A Delsarte–Yudin test of the axes through an extended cyclic code of length 7 and dimension 4 over GF(5) as a ground state of 1/r⁶ on ℝP²⁷

N = 625 undirected axes in ℝ²⁸ act as classical particles. Two at an angle θ have the distance r = sin θ. The energy E sums 1/r⁶ over all 195000 pairs, and E₀ is its minimum. The candidate is the axes through the sequences of length 6 over GF(5) that obey the linear recurrence with characteristic polynomial z⁴ + z³ + 4z + 4, each followed by its sum, with each symbol replaced by a vertex of a regular simplex in ℝ⁴ centred at 0 and the whole vector normalized.

Bounds are rounded outwards (lower ones down, upper ones up). Unlike other decimals, differences from a bound (also as percentages) use its printed value.

Words that differ in w places have the inner product 1 − (5/28)w. The code is linear, and listing it gives each word's partners as 12 at w = 3, 92 at w = 4, 156 at w = 5, 232 at w = 6, 132 at w = 7. For axes these inner products are squared.

With t = cos²θ, a pair has f(t) = 1/(1 − t)³. The zonal polynomials of ℝP²⁷ are P₁ = (28t − 1)/27, P₂ = (320t² − 60t + 1)/261, P₃ = (13056t³ − 5440t² + 480t − 5)/8091, … Decimals are calculated from unrounded values, and then rounded.
t | partners n | f | P₁ | P₂ | P₃
1/196 | 232 | 1.015464 | −2/63 | 562/208887 | −0.00033258
9/784 | 156 | 1.035245 | −19/756 | 1697/1253322 | −2.3104×10⁻⁵
1/16 | 132 | 4096/3375 | 1/36 | −1/174 | 37/43152
4/49 | 92 | 117649/91125 | 1/21 | −471/69629 | 0.00062223
169/784 | 12 | 2.071681 | 47/252 | 4699/417774 | −0.0029088
So E/N = ½ Σ n f = 350.4619. The candidate's structure factors S_k = 1 + Σ n P_k are S₁ = 0, S₂ = 123125/208887, S₃ = 1.0548, so it's a 1-design. Any configuration's S_k are sums of squares, and for h = Σ c_k P_k,
2E/N = 625c₀ − h(1) + Σ n (f − h) + Σ_(k≥1) c_k S_k.
A bound needs h ≤ f and c₁, c₂, … ≥ 0.

In an ideal 2-design, the 624 partners would have Σt = 597/28, Σt² = 69/56. Radau quadrature puts them at 0 and the root of 398t − 23, that is at 0, 0.0578, with weights 255.05, 368.95. Let h touch f nearby. The divided differences of f at 0, 1/15, 1/15 are
order 0: 1, 3375/2744, 3375/2744
order 1: 9465/2744, 151875/38416
order 2: 290475/38416
Newton's products expand as
t = 1/28 + (27/28) P₁
t(t − 1/15) = 1/840 + (261/2240) P₁ + (261/320) P₂
So h = 1.132192 + 4.20718 P₁ + 6.167187 P₂. The slack f − h = (225/38416)t(t − 1/15)²(2103 − 3198t + 1291t²)/(1 − t)³ is nonnegative on [0, 1). Hence E₀/N ≥ (625c₀ − h(1))/2 ≈ (625 × 1.132192 − 15787/1372)/2, and
348.05 ≤ E₀/N ≤ 350.47.

These bounds differ by 2.42, which is 57% of the 4.25 saved over random positions. Of the slack, 1.2% comes from t = 1/196, 1.4% from t = 9/784, under 0.1% from t = 1/16, 0.5% from t = 4/49, 21.3% from t = 169/784 and 75.6% from S₂.

Lower degrees give 346.2 (degree 1, contacts at 0.034).